Which operators carry a lower bound: 6 electrons in 7 orbitals of TiH₄ with its Ti–H2, Ti–H3, Ti–H4 and Ti–H5 bonds stretched to 2.25 Å

TiH₄, tetrahedral at the metal, with its Ti–H2, Ti–H3, Ti–H4 and Ti–H5 bonds stretched from 1.73 to 2.25 Å. We keep 6 electrons in 7 atom-centred combinations of RHF/def2-SVP orbitals, and freeze the other 20. They are 1 = sd(Ti→H2), 2 = s(H2), 3 = sd(Ti→H3), 4 = s(H3), 5 = sd(Ti→H5), 6 = s(H5), 7 = dx²−y²(Ti).

Let a_p and b_p remove an up and a down electron from orbital p, and E_pq = a_p†a_q + b_p†b_q. Then H = Σ h_pq E_pq + ½ Σ (pq|rs) (E_pq E_rs − δ_qr E_ps) is defined by these rounded integrals, with h_pq = h_qp and (pq|rs) = (qp|rs) = (rs|pq). Any others are set to zero. That can drop small repulsion integrals, apart from their mean field, which we add to h. With that and the rounding, this H is only a model of the active space. Energies are in millihartree.
h11 = −1771, h22 = −1527, h33 = −1771, h44 = −1527, h55 = −1771, h66 = −1527, h77 = −1878, h12 = −72, h13 = 113, h14 = −27, h15 = 113, h16 = −27, h17 = −5, h23 = −27, h24 = 11, h25 = −27, h26 = 11, h34 = −72, h35 = 113, h36 = −27, h37 = 5, h45 = −27, h46 = 11, h56 = −72
(11|11) = 513, (11|22) = 271, (11|33) = 467, (11|44) = 227, (11|55) = 467, (11|66) = 227, (11|77) = 527, (22|22) = 605, (22|33) = 227, (22|44) = 155, (22|55) = 227, (22|66) = 155, (22|77) = 241, (33|33) = 513, (33|44) = 271, (33|55) = 467, (33|66) = 227, (33|77) = 527, (44|44) = 605, (44|55) = 227, (44|66) = 155, (44|77) = 241, (55|55) = 513, (55|66) = 271, (55|77) = 527, (66|66) = 605, (66|77) = 241, (77|77) = 635
(12|12) = 13, (13|13) = 28, (15|15) = 28, (17|17) = 18, (34|34) = 13, (35|35) = 28, (37|37) = 18, (56|56) = 13, (57|57) = 18
(11|12) = −11, (11|13) = −60, (11|15) = −60, (11|34) = −15, (11|35) = −53, (11|56) = −15, (11|57) = 8, (22|12) = 9, (22|14) = −8, (22|16) = −8, (22|23) = 7, (22|24) = 9, (22|25) = 7, (22|26) = 9, (22|34) = −7, (22|35) = −8, (22|56) = −7, (33|12) = −15, (33|13) = −60, (33|15) = −53, (33|34) = −11, (33|35) = −60, (33|56) = −15, (33|57) = −8, (44|12) = −7, (44|14) = 7, (44|15) = −8, (44|23) = −8, (44|24) = 9, (44|34) = 9, (44|36) = −8, (44|45) = 7, (44|46) = 9, (44|56) = −7, (55|12) = −15, (55|13) = −53, (55|15) = −60, (55|17) = 8, (55|34) = −15, (55|35) = −60, (55|37) = −8, (55|56) = −11, (66|12) = −7, (66|13) = −8, (66|16) = 7, (66|25) = −8, (66|26) = 9, (66|34) = −7, (66|36) = 7, (66|45) = −8, (66|46) = 9, (66|56) = 9, (77|12) = −18, (77|13) = −60, (77|15) = −71, (77|34) = −18, (77|35) = −71, (77|56) = −18
(13|15) = 10, (13|35) = 10, (15|35) = 10, (17|37) = −6

E₀ is the lowest energy of this finite-basis H for 6 electrons with total spin 0. ⟨H⟩ is linear in the moments γ_pq = ⟨E_pq⟩ and Γ(pq|rs) = ⟨E_pq E_rs⟩ − δ_qr γ_ps, the spin-free one- and two-electron reduced density matrices (RDMs). As H is real, we can take the state to be real, with γ_pq = γ_qp and Γ(pq|rs) = Γ(rs|pq) = Γ(qp|sr). Minimizing ⟨H⟩ over all values of the moments that meet a chosen set of necessary conditions is a semidefinite program, and gives a lower bound (the variational 2-RDM method, or bootstrap).

Our operators are the excitations E_pq, the triplet excitations M_pq = √6 b_p†a_q, the singlet pairs S_pq = b_q a_p + b_p a_q, the triplet pairs T_pq = √6 a_q a_p, the hole pairs S† and T†, and c_p = √2 a_p and c†. The square roots only clear fractions. Averaging a state over all directions of its spin leaves γ and Γ unchanged, so we always do so, for trial states too. Then γ and Γ determine the averages of our operators' products. Normal ordering gives
⟨E_pq†E_rs⟩ = δ_pr γ_qs + Γ(qp|rs)
⟨M_pq†M_rs⟩ = 3δ_pr γ_qs − Γ(qp|rs) − 2Γ(qs|rp)
⟨S_pq†S_rs⟩ = Γ(pr|qs) + Γ(ps|qr)
For holes, add 2δ_pq w_rs + 2δ_rs w_pq − δ_ps w_rq − δ_rq w_ps to each Γ(pq|rs), where w = δ − γ.

The N-representability conditions that we impose are:
- Sum rules, two for the number of electrons and one for the total spin: R = Σ γ_pp − 6, R_pq = Σ_r Γ(pq|rr) − 5γ_pq and V_pq = Σ_r Γ(pr|rq) + γ_pq are zero.
- Box bounds: 0 ≤ γ_pp ≤ 2, 0 ≤ Γ(pp|qq) ≤ 4, and any other γ is within ±1 and Γ within ±2.
- ⟨A†A⟩ ≥ 0 for each single operator A above.
- The square O†O has ⟨O†O⟩ ≥ 0 for every real combination O of the operators in a chosen basis, so that their moment matrix ⟨A†B⟩ is positive semidefinite. It has a block for each type of operator, and the constant 1 counts as type E. Complete blocks give the P (S, T), Q (S†, T†) and G (E, M) conditions.

This H is small enough to diagonalize, so we do that first. To make a trial state, we take the main kets of the exact lowest state, and optimize and round their amplitudes. This trial state, which we don't normalize, gives an upper bound. In its kets, pq creates the singlet pair a_p†b_q† + a_q†b_p†, and pp creates a_p†b_p†.
ψ = 50|12 34 66⟩ + 50|12 44 56⟩ + 50|22 34 56⟩ + 41|12 34 56⟩ + 38|12 44 66⟩ + 38|22 34 66⟩ + 38|22 44 56⟩ + 21|22 44 66⟩ + 19|11 34 66⟩ + 19|11 44 56⟩ + 19|11 44 66⟩ + 19|12 33 66⟩ + 19|12 44 55⟩ + 19|22 33 56⟩ + 19|22 33 66⟩ + 19|22 34 55⟩ + 19|22 44 55⟩ + 15|11 34 56⟩ + 15|12 33 56⟩ + 15|12 34 55⟩ + 7|11 33 66⟩ + 7|11 44 55⟩ + 7|22 33 55⟩ + 6|13 24 66⟩ + 6|15 26 44⟩ + 6|22 35 46⟩ − 5|14 22 66⟩ − 5|16 22 44⟩ − 5|22 36 44⟩ − 5|22 45 66⟩ − 5|23 44 66⟩ − 5|25 44 66⟩ − 4|11 23 56⟩ − 4|11 23 66⟩ − 4|11 24 56⟩ − 4|11 25 34⟩ − 4|11 25 44⟩ − 4|11 26 34⟩ + 4|11 33 56⟩ + 4|11 34 55⟩ − 4|12 33 45⟩ − 4|12 33 46⟩ + 4|12 33 55⟩ − 4|12 36 55⟩ − 4|12 46 55⟩ + 4|14 25 36⟩ − 4|14 33 56⟩ − 4|14 33 66⟩ + 4|16 23 45⟩ − 4|16 34 55⟩ − 4|16 44 55⟩ − 4|22 33 45⟩ − 4|22 36 55⟩ − 4|24 33 56⟩ − 4|26 34 55⟩ + 3|12 35 44⟩ + 3|12 35 66⟩ + 3|13 22 56⟩ + 3|13 44 56⟩ + 3|15 22 34⟩ + 3|15 34 66⟩ − 2|11 26 33⟩ − 2|11 33 46⟩ − 2|11 46 55⟩ − 2|26 33 55⟩
Its energy is U ≈ −6358.621, and its correlation energy, counted from the determinant of its most occupied natural orbitals, is 107. The orbitals hold 0.76, 1.24, 0.76, 1.24, 0.76, 1.24 and 0.00 electrons. By the gap we mean U minus the lower bound, and by a gain or loss a rise or fall of the lower bound. We also use E₀ to judge our progress and decide when to stop.

We start with all 211 operators in the basis. The bound is then −6371.01, and the gap is 12.39. Adding the T1 and T2 conditions as well, ⟨O†O + OO†⟩ ≥ 0 for every cubic O, would leave 5.15. The question is which of our operators the bound needs, if we let the gap grow to a limit of about 40. Choices are made before rounding, and ties or very near ties are broken arbitrarily. Gains, losses and computed bounds follow from the rounded gaps, so a very small gain or loss shows as zero. Moments, matrix entries, weights and other diagnostics are each rounded from unrounded values, so they can disagree in the last digits, or show as zero when small. Numbers are computed in floating point unless they are called proved. Proved bounds are rounded outwards, and the windows between them come from the printed numbers, as do percentages. By the minimizer we mean the optimal moments, taken near their analytic centre if they aren't unique.

Leaving aside the smallest blocks:
block | operators | gap without it | gap with no other block
E | 50 | 355 | 133.6
M | 49 | 13.94 | 842
S | 28 | 17.44 | 2749
S† | 28 | 28.04 | 3175
T | 21 | 12.77 | 4475
T† | 21 | 12.39 | 4850

The dual solution is a certificate: it writes ⟨H⟩ as the bound plus nonnegative terms, such as weighted squares. A term's slack is its value in ψ, so the slacks add up to the gap and show where the bound, or ψ, falls short. In a tight certificate, an operator's square can therefore have a large weight only if the operator nearly annihilates ψ. A certificate's split into squares isn't unique, so squares that we quote in different places can come from different splits.

These are some of the certificate's main squares:
weight | operator | slack
267 | E44 + 0.38 E66 + 0.37 E22 − 2.24 + … | 3.2
229 | E22 − 0.35 E21 + 0.28 E66 − 1.63 + … | 2.2
211 | E66 − 0.37 E65 + 0.19 E55 − 1.29 + … | 1.8
39 | S66† + 0.52 S56† + 0.17 S55† + 0.11 S16† + … | 0.2
38 | S22† + 0.52 S12† + 0.17 S11† + 0.11 S25† + … | 0.2
38 | S44† + 0.52 S34† + 0.17 S33† + 0.11 S45† + … | 0.2
The operator E22 − 1.3 E21 takes an electron from the antibonding combination of s(H2) and sd(Ti→H2), φ2 − 1.3φ1 (where φ_p is orbital p), which holds only 0.13 electrons. So its square averages to only 0.44 in ψ, against 1.8 for E22 alone.
The operator E66 − 1.3 E65 takes an electron from the antibonding combination of s(H5) and sd(Ti→H5), φ6 − 1.3φ5, which holds only 0.13 electrons. So its square averages to only 0.44 in ψ, against 1.8 for E66 alone.
The operator S56† + 0.8 S55† puts an electron into the bonding combination of s(H5) and sd(Ti→H5), φ6 + 0.8φ5, which already holds 1.87 electrons. So its square averages to only 0.13 in ψ, against 1.3 for S56† alone.

Losses from leaving out sum rules instead: the R_pp → 0.00; the other R_pq → 0.00; the spin rules → 0.31; all but R → 3.16.

We first remove the whole of blocks T, T†, c and c†, which leaves a gap of 12.77. We then try removing each operator in turn, and drop E67, E77, M75, M76, M77, S27, S47, S57, S67, S17†, S24†, S27†, S37†, S47†, S57† and S67†, which add little. That leaves a gap of 12.97. From here we remove one operator at a time. Removing an operator is like adding an infinite ε to its diagonal entry in the moment matrix. As ε grows, the bound falls at the rate Z, the operator's diagonal entry in the certificate's Gram matrix. But Z shrinks as other operators take over, at first over the range r = −Z/(dZ/dε). So Zr is a rough guide to the loss. It is usually too low, and far too low if the others can't take over fully. One extra solve gives Z and r for every operator, from the interior-point solver's Hessian on the central path at a barrier weight of gap/200. The first time, we try every removal by solving again. After that we try the four with the least Zr, five at random, and those that lost least when last tried. We take the one that loses least, and the tables show it with a random sample of the others that we tried.

Next we remove these, with the gap after each: E76 → 12.99; E72 → 13.00; S26† → 13.02; S15† → 13.03; S35† → 13.04; S13† → 13.05; E74 → 13.07; S46† → 13.09; M71 → 13.15; M72 → 13.20; M74 → 13.27; M73 → 13.33; S26 → 13.46; S46 → 13.59.

With 125 operators left, the gap is 13.59. We try 24 removals, and show 7.
operator | Z | r | Zr | loss
E27 | 0.86 | 0.12 | 0.10 | 0.12
M31 | 1.2 | 0.19 | 0.23 | 0.20
M35 | 2.1 | 0.24 | 0.50 | 0.49
M41 | 1.9 | 0.087 | 0.17 | 0.23
M51 | 1.8 | 0.24 | 0.43 | 0.54
M61 | 2.6 | 0.10 | 0.26 | 0.27
S14† | 0.82 | 0.34 | 0.28 | 0.19
We remove E27, which moves an electron from dx²−y²(Ti) to s(H2).
The new minimizer has Γ(27|75) = 0.023 (0.000 in ψ; coefficient 0 in ⟨H⟩), Γ(27|73) = 0.016 (0.000 in ψ; coefficient 0 in ⟨H⟩), Γ(27|72) = −0.012 (0.000 in ψ; coefficient 0 in ⟨H⟩), γ77 = 0.028, Γ(37|73) = −0.005, Γ(37|75) = −0.011 and Γ(57|75) = −0.005. For O = E27 − 0.8 E57 − 0.7 E37,
⟨O†O⟩ = [γ77 + Γ(27|72)] + 0.64[γ77 + Γ(57|75)] + 0.49[γ77 + Γ(37|73)] − 1.6Γ(27|75) − 1.4Γ(27|73) + 1.12Γ(37|75) = 0.016 + 0.015 + 0.011 − 0.037 − 0.022 − 0.012 = −0.029, against 0 in ψ.

With 124 operators left, the gap is 13.71. We try 12 removals, and show 5.
operator | Z | r | Zr | loss
E21 | 29 | 0.47 | 14 | 9.30
M12 | 2.2 | 0.13 | 0.29 | 0.39
M42 | 1.1 | 0.18 | 0.20 | 0.28
S22 | 2.1 | 0.055 | 0.12 | 0.29
S14† | 0.82 | 0.33 | 0.27 | 0.18
We remove S14†, which puts a singlet pair into sd(Ti→H2) and s(H3).
The new minimizer has Γ(44|44) = 0.549 (0.582 in ψ) and Γ(34|44) = 0.571 (0.595 in ψ; coefficient 18 in ⟨H⟩, counting every term with this moment). For A = S44†, B = S34†, C = S14† and D = S45†,
⟨A†A⟩ = 4 − 4γ44 + 2Γ(44|44) = 0.1939
⟨A†B⟩ = −2γ34 + 2Γ(34|44) = −0.4808, ⟨B†B⟩ = 2 − γ33 − γ44 + Γ(33|44) + Γ(34|43) = 1.306
⟨A†C⟩ = −2γ14 + 2Γ(14|44) = −0.0630, ⟨B†C⟩ = −γ13 + Γ(13|44) + Γ(14|43) = −0.046, ⟨C†C⟩ = 2 − γ11 − γ44 + Γ(11|44) + Γ(14|41) = 0.598
⟨A†D⟩ = −2γ45 + 2Γ(44|45) = −0.0546, ⟨B†D⟩ = −γ35 + Γ(34|45) + Γ(35|44) = −0.031, ⟨C†D⟩ = −γ15 + Γ(14|45) + Γ(15|44) = −0.032, ⟨D†D⟩ = 2 − γ44 − γ55 + Γ(44|55) + Γ(45|54) = 0.60
So O = A + 0.38B + 0.14C + 0.1D has ⟨O†O⟩ = −0.0019, against 0.0063 in ψ.

Next we remove these, with the gap after each: S45 → 14.04; S25 → 14.19; S45† → 14.37; E47 → 14.53.

With 119 operators left, the gap is 14.53. We try 11 removals, and show 8.
operator | Z | r | Zr | loss
E16 | 2.8 | 0.23 | 0.64 | 1.47
M31 | 1.1 | 0.20 | 0.22 | 0.24
M36 | 1.4 | 0.36 | 0.50 | 0.79
M57 | 1.3 | 0.25 | 0.33 | 0.20
S22 | 1.9 | 0.062 | 0.12 | 0.21
S36 | 1.9 | 0.10 | 0.19 | 0.37
S56 | 2.1 | 0.045 | 0.095 | 0.21
S66 | 1.7 | 0.061 | 0.10 | 0.22
We remove M57, which moves an electron from dx²−y²(Ti) to sd(Ti→H5) and flips its spin.
The new minimizer has Γ(56|77) = 0.05 (0.00 in ψ; coefficient −36 in ⟨H⟩) and Γ(45|74) = 0.09 (0.00 in ψ; coefficient 0 in ⟨H⟩). For A = M57, B = M67, C = M33 and D = M44,
⟨A†A⟩ = 3γ77 − 2Γ(55|77) − Γ(57|75) = 0.08
⟨A†B⟩ = −2Γ(56|77) − Γ(57|76) = −0.087, ⟨B†B⟩ = 3γ77 − 2Γ(66|77) − Γ(67|76) = 0.02
⟨A†C⟩ = −Γ(33|57) − 2Γ(35|73) = 0.01, ⟨B†C⟩ = −Γ(33|67) − 2Γ(36|73) = 0.02, ⟨C†C⟩ = 3γ33 − 3Γ(33|33) = 1.95
⟨A†D⟩ = −Γ(44|57) − 2Γ(45|74) = −0.16, ⟨B†D⟩ = −Γ(44|67) − 2Γ(46|74) = −0.05, ⟨C†D⟩ = −Γ(33|44) − 2Γ(34|43) = −1.90, ⟨D†D⟩ = 3γ44 − 3Γ(44|44) = 2.03
So O = A + B + 0.5C + 0.5D has ⟨O†O⟩ = −0.21, against 0.026 in ψ.

With 118 operators left, the gap is 14.73. We try 10 removals, and show 8.
operator | Z | r | Zr | loss
M23 | 2.0 | 0.10 | 0.20 | 0.29
M26 | 2.1 | 0.21 | 0.44 | 0.74
M62 | 1.5 | 0.19 | 0.29 | 0.41
M63 | 2.1 | 0.12 | 0.25 | 0.33
M65 | 16 | 0.12 | 1.9 | 1.80
S22 | 2.0 | 0.060 | 0.12 | 0.19
S44 | 1.6 | 0.080 | 0.13 | 0.27
S56 | 2.1 | 0.046 | 0.10 | 0.19
We remove S56, which takes a singlet pair from sd(Ti→H5) and s(H5).
The new minimizer has Γ(57|67) = 0.14 (0.00 in ψ; coefficient 0 in ⟨H⟩), Γ(67|67) = −0.07 (0.00 in ψ; coefficient 0 in ⟨H⟩), Γ(55|66) = 0.67, Γ(56|65) = 0.61, Γ(56|66) = 0.57, Γ(66|66) = 0.55 and Γ(77|77) = 0.02. For O = S77 − 0.7 S56 + 0.7 S66,
⟨O†O⟩ = 2Γ(77|77) + 0.49[Γ(55|66) + Γ(56|65)] + 0.98Γ(66|66) − 2.8Γ(57|67) + 2.8Γ(67|67) − 1.96Γ(56|66) = 0.04 + 0.63 + 0.54 − 0.39 − 0.20 − 1.12 = −0.50, against 0.038 in ψ.

Next we remove these, with the gap after each: S66 → 14.98; S12 → 15.13; S77† → 15.26; S34 → 15.33.

With 113 operators left, the gap is 15.33. We try 9 removals, and show 6.
operator | Z | r | Zr | loss
E73 | 0.37 | 1.0 | 0.37 | 0.98
M42 | 1.5 | 0.22 | 0.33 | 0.56
M56 | 2.0 | 0.18 | 0.36 | 0.47
M67 | 1.3 | 0.12 | 0.16 | 0.15
S36 | 1.1 | 0.12 | 0.13 | 0.09
S44 | 0.53 | 0.30 | 0.16 | 0.18
We remove S36, which takes a singlet pair from sd(Ti→H3) and s(H5).
The new minimizer has Γ(35|53) = −0.38 (−0.33 in ψ; coefficient 28 in ⟨H⟩) and Γ(37|57) = −0.013 (0.000 in ψ; coefficient 0 in ⟨H⟩). For A = S17, B = S35, C = S77 and D = S36,
⟨A†A⟩ = Γ(11|77) + Γ(17|71) = 0.009
⟨A†B⟩ = Γ(13|75) + Γ(15|73) = 0.0066, ⟨B†B⟩ = Γ(33|55) + Γ(35|53) = 0.162
⟨A†C⟩ = 2Γ(17|77) = 0.006, ⟨B†C⟩ = 2Γ(37|57) = −0.027, ⟨C†C⟩ = 2Γ(77|77) = 0.044
⟨A†D⟩ = Γ(13|76) + Γ(16|73) = −0.020, ⟨B†D⟩ = Γ(33|56) + Γ(35|63) = 0.280, ⟨C†D⟩ = 2Γ(37|67) = 0, ⟨D†D⟩ = Γ(33|66) + Γ(36|63) = 0.602
So O = A − 0.8B − 0.5C + 0.4D has ⟨O†O⟩ = −0.013, against 0.035 in ψ.

Next we remove these, with the gap after each: S16 → 15.47; M67 → 15.61; S22 → 15.76.

With 109 operators left, the gap is 15.76. We try 10 removals, and show 5.
operator | Z | r | Zr | loss
1 | 2746 | 0.034 | 93 | 384
S15 | 1.2 | 0.15 | 0.18 | 0.13
S17 | 7.3 | 0.065 | 0.47 | 0.25
S23 | 1.6 | 0.10 | 0.16 | 0.22
S24 | 1.2 | 0.11 | 0.13 | 0.15
We remove S15, which takes a singlet pair from sd(Ti→H2) and sd(Ti→H5).
The new minimizer has Γ(11|57) = −0.043 (0.00 in ψ; coefficient 16 in ⟨H⟩), Γ(15|71) = −0.019 (0.000 in ψ; coefficient 0 in ⟨H⟩), Γ(11|17) = 0.014 (0.000 in ψ; coefficient 0 in ⟨H⟩), Γ(11|11) = 0.11, Γ(11|15) = 0.031, Γ(11|55) = 0.54, Γ(11|77) = 0.014, Γ(15|51) = −0.38 and Γ(17|71) = −0.007. For O = S17 + 0.4 S15 − 0.2 S11,
⟨O†O⟩ = [Γ(11|77) + Γ(17|71)] + 0.16[Γ(11|55) + Γ(15|51)] + 0.08Γ(11|11) + 0.8[Γ(11|57) + Γ(15|71)] − 0.8Γ(11|17) − 0.32Γ(11|15) = 0.007 + 0.026 + 0.009 − 0.050 − 0.011 − 0.010 = −0.029, against 0.034 in ψ.

Next we remove these, with the gap after each: S35 → 16.02; S44 → 16.16; S24 → 16.28; S17 → 16.41; S37 → 16.47; S14 → 16.60; S23 → 16.67; S25† → 16.91; M27 → 17.11; M17 → 17.24; M47 → 17.44; M37 → 17.50.

With 96 operators left, the gap is 17.50. We try 11 removals, and show 8.
operator | Z | r | Zr | loss
E42 | 4.8 | 0.081 | 0.39 | 0.50
E62 | 4.8 | 0.078 | 0.37 | 0.64
M24 | 1.7 | 0.23 | 0.39 | 0.64
M53 | 2.4 | 0.40 | 1.0 | 1.16
M56 | 2.2 | 0.20 | 0.44 | 0.70
M64 | 1.9 | 0.23 | 0.44 | 0.62
S13 | 2.0 | 0.12 | 0.24 | 1.33
S23† | 0.75 | 0.61 | 0.46 | 0.61
We remove E42, which moves an electron from s(H2) to s(H3).
The new minimizer has Γ(24|37) = −0.06 (0.00 in ψ; coefficient 0 in ⟨H⟩) and Γ(14|42) = −0.45 (−0.50 in ψ; coefficient 0 in ⟨H⟩). For A = E37, B = E57, C = E42 and D = E41,
⟨A†A⟩ = γ77 + Γ(37|73) = 0.036
⟨A†B⟩ = Γ(37|75) = −0.023, ⟨B†B⟩ = γ77 + Γ(57|75) = 0.057
⟨A†C⟩ = Γ(24|37) = −0.061, ⟨B†C⟩ = Γ(24|57) = −0.029, ⟨C†C⟩ = γ22 + Γ(24|42) = 0.38
⟨A†D⟩ = Γ(14|37) = 0.002, ⟨B†D⟩ = Γ(14|57) = 0.032, ⟨C†D⟩ = γ12 + Γ(14|42) = 0.338, ⟨D†D⟩ = γ11 + Γ(14|41) = 0.41
So O = A + 0.8B + 0.7C − 0.6D has ⟨O†O⟩ = −0.065, against 0.049 in ψ.

Next we remove these, with the gap after each: M42 → 18.31; M46 → 18.79; M45 → 19.15; M41 → 19.65; M25 → 20.21; M26 → 20.60; S23† → 21.24; M15 → 21.89; M35 → 22.59; M16 → 23.47; E26 → 24.50; M36 → 25.49.

With 83 operators left, the gap is 25.49. We try 11 removals, and show 6.
operator | Z | r | Zr | loss
E41 | 2.7 | 0.26 | 0.70 | 1.48
E45 | 3.8 | 0.20 | 0.76 | 1.58
E46 | 3.9 | 0.17 | 0.66 | 1.23
M21 | 15 | 0.29 | 4.4 | 4.9
S13 | 3.2 | 0.13 | 0.42 | 1.87
S11† | 1.4 | 0.74 | 1.0 | 1.42
We remove E46, which moves an electron from s(H5) to s(H3).
The new minimizer has Γ(46|75) = 0.09 (0.00 in ψ; coefficient 0 in ⟨H⟩) and Γ(17|75) = −0.04 (0.00 in ψ; coefficient 0 in ⟨H⟩). For A = E57, B = E35, C = E46 and D = E17,
⟨A†A⟩ = γ77 + Γ(57|75) = 0.074
⟨A†B⟩ = Γ(35|75) = 0.024, ⟨B†B⟩ = γ55 + Γ(35|53) = 0.376
⟨A†C⟩ = Γ(46|75) = 0.086, ⟨B†C⟩ = Γ(35|64) = −0.336, ⟨C†C⟩ = γ66 + Γ(46|64) = 0.419
⟨A†D⟩ = Γ(17|75) = −0.038, ⟨B†D⟩ = Γ(17|53) = 0.020, ⟨C†D⟩ = Γ(17|64) = −0.012, ⟨D†D⟩ = γ77 + Γ(17|71) = 0.06
So O = A − 0.7B − 0.7C + 0.6D has ⟨O†O⟩ = −0.050, against 0.045 in ψ.

Next we remove these, with the gap after each: S33† → 27.94; E41 → 28.80.

With 80 operators left, the gap is 28.80. We try 11 removals, and show 5.
operator | Z | r | Zr | loss
E24 | 8.0 | 0.24 | 1.9 | 21.5
E71 | 0.74 | 0.85 | 0.63 | 1.6
E73 | 0.74 | 0.82 | 0.61 | 1.8
M12 | 2.7 | 0.36 | 1.0 | 2.2
S11† | 1.4 | 0.71 | 1.0 | 1.06
We remove S11†, which puts a singlet pair into sd(Ti→H2).
The new minimizer has Γ(12|12) = 0.13 (0.22 in ψ; coefficient 13 in ⟨H⟩) and Γ(11|12) = 0.17 (0.25 in ψ; coefficient −22 in ⟨H⟩). For A = S12†, B = S22†, C = S11† and D = S66†,
⟨A†A⟩ = 2 − γ11 − γ22 + Γ(11|22) + Γ(12|21) = 1.26
⟨A†B⟩ = −2γ12 + 2Γ(12|22) = −0.45, ⟨B†B⟩ = 4 − 4γ22 + 2Γ(22|22) = 0.16
⟨A†C⟩ = −2γ12 + 2Γ(11|12) = −1.18, ⟨B†C⟩ = 2Γ(12|12) = 0.26, ⟨C†C⟩ = 4 − 4γ11 + 2Γ(11|11) = 1.28
⟨A†D⟩ = 2Γ(16|26) = −0.04, ⟨B†D⟩ = 2Γ(26|26) = 0.02, ⟨C†D⟩ = 2Γ(16|16) = −0.20, ⟨D†D⟩ = 4 − 4γ66 + 2Γ(66|66) = 0.18
So O = A + 0.9B + 0.8C + 0.7D has ⟨O†O⟩ = −0.28, against 0.16 in ψ.

With 79 operators left, the gap is 29.86. We try 13 removals, and show 8.
operator | Z | r | Zr | loss
E34 | 6.6 | 0.78 | 5.1 | 9.2
E44 | 251 | 0.37 | 93 | 789
E71 | 0.80 | 0.83 | 0.66 | 1.9
E73 | 0.77 | 0.81 | 0.62 | 1.8
M11 | 9.5 | 0.43 | 4.1 | 7.5
M32 | 1.0 | 0.67 | 0.67 | 1.4
M62 | 4.8 | 0.72 | 3.5 | 5.5
M63 | 8.8 | 0.46 | 4.0 | 5.5
We remove M32, which moves an electron from s(H2) to sd(Ti→H3) and flips its spin. That makes E24 matter more: its loss rises from 21.6 to 34.3.

Next we remove M31, which leaves a gap of 32.3.

With 77 operators left, the gap is 32.3. We try 9 removals, and show 6.
operator | Z | r | Zr | loss
E25 | 2.4 | 0.30 | 0.72 | 1.6
E45 | 2.0 | 0.25 | 0.50 | 1.2
E71 | 0.77 | 0.80 | 0.62 | 1.9
E73 | 0.77 | 0.75 | 0.58 | 1.7
S55† | 1.1 | 1.0 | 1.1 | 1.6
S56† | 12 | 1.2 | 14 | 11.4
We remove E45, which moves an electron from sd(Ti→H5) to s(H3).

With 76 operators left, the gap is 33.5. We try 10 removals, and show 6.
operator | Z | r | Zr | loss
E25 | 2.0 | 0.32 | 0.64 | 1.4
E36 | 2.6 | 0.34 | 0.88 | 2.3
E55 | 36 | 0.33 | 12 | 129.5
E73 | 0.77 | 0.69 | 0.53 | 1.7
M55 | 7.5 | 0.35 | 2.6 | 11.7
S55 | 2.7 | 0.62 | 1.7 | 5.8
We remove E25, which moves an electron from sd(Ti→H5) to s(H2).

Next we remove these, with the gap after each: S55† → 36.1; E73 → 37.8; E71 → 38.4.

Every removal that we try now would take the gap past our limit, so we stop. A check of all the removals shows that the cheapest, of S16†, would raise it to 40.3. We end with these 72 operators, for which the bound is −6397.0 and the gap is 38.4:
Block E: all but E25, E26, E27, E41, E42, E45, E46, E47, E67, E71, E72, E73, E74, E76 and E77
Block M: M11, M12, M13, M14, M21, M22, M23, M24, M33, M34, M43, M44, M51, M52, M53, M54, M55, M56, M61, M62, M63, M64, M65, M66
Block S: S11, S13, S33, S55, S77
Block S†: S12†, S16†, S22†, S34†, S36†, S44†, S56†, S66†

Losses don't add. Two operators that can stand in for each other lose more together than the sum, and two that need each other lose less. We try a random 40 of the 1583 pairs that share an orbital or a block. These are the three that lose most relative to the sum, the two that lose least, and three more at random:
A | B | without A | without B | without both
E13 | E57 | 16.9 | 8.7 | 25.9
E34 | E53 | 11.0 | 26.4 | 34.6
E54 | E75 | 90.4 | 3.1 | 92.9
E56 | M56 | 13.6 | 5.5 | 43.1
E64 | M43 | 62.1 | 13.1 | 72.5
M52 | M62 | 23.8 | 6.5 | 45.5
M53 | M63 | 7.4 | 6.4 | 21.2
M62 | M64 | 6.5 | 12.1 | 15.7

The sum-of-squares certificate for the conditions that we chose, rounded to rational numbers and verified in exact arithmetic, proves E₀ ≥ −6397.1. These are some of its main squares:
weight | operator | slack
263 | E22 + 0.52 E66 + 0.51 E44 − 2.82 + … | 5.9
185 | E44 + 0.37 E66 − 0.27 E43 − 1.95 + … | 3.1
150 | E66 − 0.39 E65 + 0.31 E55 − 1.19 + … | 2.7
65 | S66† + 0.37 S56† + 0.12 S36† + 0.12 S16† + … | 0.4
13 | M55 − 0.73 M56 + 0.43 M51 + 0.37 M53 + … | 1.5
8.6 | M11 − 0.63 M12 + 0.34 M22 + 0.3 M13 + … | 0.8
The operator E65 − 0.8 E66 takes an electron from the antibonding combination of sd(Ti→H5) and s(H5), φ5 − 0.8φ6, which holds only 0.13 electrons. So its square averages to only 0.26 in ψ, against 1.4 for E65 alone.

With the trial state, we have proved −6397.1 ≤ E₀ ≤ −6358.6, a window of 38.5, or 36% of ψ's correlation energy. Our earlier diagonalization gave E₀ ≈ −6362.3, so the lower bound is off by 34.8 and the upper by 3.7.